Bounds on the spin states of ions of spin 1/2 and 1 joined by a ligand at 100°

The cluster has five orbitals and seven electrons, with model parameters in eV:
- ion A: orbital d₁ at ε = 1; U = 4
- ligand L: orbitals x and y at ε = −6; U = 4, J = 1.2
- ion B: orbitals d₁ and d₂ at ε = −1.4; U = 4, J = 0.8
Each atom has Σ εᵢnᵢ + U Σ nᵢ↑nᵢ↓, plus Kanamori's (U − 5J/2)nᵢnⱼ − 2J Sᵢ·Sⱼ + J(c†ᵢ↑c†ᵢ↓cⱼ↓cⱼ↑ + h.c.) for each pair of its orbitals. The hopping −t Σσ (c†ᵢσ cⱼσ + h.c.) has t = 0.77 for A(d₁)–L(x); t = −0.77 for B(d₁)–L(x); t = 0.64 for A(d₁)–L(y) and B(d₁)–L(y); t = 0.1 for A(d₁)–B(d₁).

E(S) is this finite model's lowest energy with total spin S, measured from −12.2 eV, the rounded minimum without hopping. Which spin is lowest, and how much of the Hilbert space does a proof need?

Bounds are rounded outwards (lower ones down, upper ones up, after a tiny safety margin that can shift even round values). Unless stated otherwise, differences and percentages come from the printed numbers.

Write n(s) for an atom with n electrons and spin s. The atomic multiplets used below are
- A: 0(0) at 0; 1(1/2) at 1; 2(0) at 6
- L: 2(1) at −11.6; 2(0) at −9.2 and −6.8; 3(1/2) at −12; 4(0) at −12
- B: 1(1/2) at −1.4; 2(1) at −1.2; 2(0) at 0.4; 3(1/2) at 3.8

Sort the states of spin S into classes by the multiplet on each atom. If a state's parts have lengths xₖ, then ⟨H⟩ ≥ Σ fₖxₖ² − 2Σ τₖₗxₖxₗ, where fₖ is class k's atomic energy and τₖₗ, for l < k, is the norm of the hopping between two classes. So this comparison matrix's lowest eigenvalue bounds E(S) from below. H also conserves the parity of the electron count in each of {A(d₁), L(x), L(y), B(d₁)} and B(d₂), so each parity sector can have its own matrix, and E(S) is at least the least of their bounds. Numerically a lowest state lies in (even, odd) for S = 1/2 and 3/2. There the matrix has 10 classes for S = 1/2 and four classes for S = 3/2.

class | A L B | f | τ to earlier rows, S = 1/2 | τ to earlier rows, S = 3/2 | x² at the bound, S = 1/2 | true weight
1 | 1(1/2) 4(0) 2(1) | 0 | – | – | 0.859 | 0.926
2 | 1(1/2) 4(0) 2(0) | 1.6 | – | no such state | 0.020 | 0.00002
3 | 0(0) 4(0) 3(1/2) | 4 | 0.122 to 1, 0.0707 to 2 | no such state | 0.011 | 0.002
4 | 2(0) 4(0) 1(1/2) | 4.8 | 0.122 to 1, 0.0707 to 2 | no such state | 0.006 | 0.001
5 | 1(1/2) 3(1/2) 3(1/2) | 5 | 1.00 to 1, 1.00 to 2, 1.42 to 3 | 1.00 to 1 | 0.059 | 0.035
6 | 2(0) 3(1/2) 2(1) | 5 | 1.00 to 1, 1.23 to 4, 0.100 to 5 | 1.00 to 1, 0.100 to 5 | 0.041 | 0.035
7 | 2(0) 3(1/2) 2(0) | 6.6 | 1.00 to 2, 0.708 to 4, 0.100 to 5 | no such state | 0.001 | 0.00004
8 | 2(0) 2(1) 3(1/2) | 10.4 | 1.00 to 5, 0.501 to 6, 0.867 to 7 | 1.00 to 5, 1.00 to 6 | 0.001 | 0.0003
9 | 2(0) 2(0) 3(1/2) | 12.8 | 1.00 to 5, 0.867 to 6, 0.501 to 7 | no such state | 0.001 | 0.0006
10 | 2(0) 2(0) 3(1/2) | 15.2 | 1.00 to 5, 0.867 to 6, 0.501 to 7 | no such state | 0.0008 | 0.00003

With their entries unrounded, the matrices' lowest eigenvalues are at least −0.505 and −0.393. Next, keep all states below a cut in f. Alone they give an upper bound. Keeping their coupling to the rest, whose own block is replaced by floors from its comparison matrix, gives a lower bound. For S = 1/2 the cuts keep 1, 3, 18, 24 and 37 of 40 states. The last row is a verified diagonalization, and the others took 0.2 s in all.

method | E(1/2) | E(3/2)
classes by charge alone | ≥ −0.696 | ≥ −0.396
classes by multiplet | ≥ −0.549 | ≥ −0.396
classes by multiplet and parity | ≥ −0.505 | ≥ −0.393
cut at 1 eV | [−0.505, 0.001] | [−0.393, 0.001]
cut at 3 eV | [−0.505, 0.001] | [−0.393, 0.001]
cut at 6 eV | [−0.398, −0.385] | [−0.385, −0.372]
cut at 10 eV | [−0.398, −0.385] | [−0.385, −0.372]
cut at 16 eV | [−0.398, −0.397] | [−0.385, −0.384]
all states | [−0.3972, −0.3971] | [−0.3842, −0.3841]

For S = 1/2 the multiplet bound in the sector shown misses the last row's upper end by 0.1079 eV, or 27% of |E(1/2)|, which measures the gain from hopping. Making the true state's couplings between classes all negative accounts for <0.1% of the unrounded slack; that part is interference around loops of classes. The ground state is a doublet, and the quartet is 12.9 to 13.1 meV higher. Given its upper bound, the rows down to classes by charge alone already exclude the other spin shown.

With every hopping scaled, the bound by multiplet and parity and a numerical eigenvector give these brackets.

factor | E(1/2) | E(3/2) | width/|E(1/2)|
0.25 | [−0.02631, −0.02551] | [−0.02513, −0.02497] | 3.1%
0.5 | [−0.1104, −0.1015] | [−0.1003, −0.0990] | 8.8%
1.5 | [−1.285, −0.860] | [−0.852, −0.826] | 49%
2 | [−2.410, −1.460] | [−1.442, −1.393] | 65%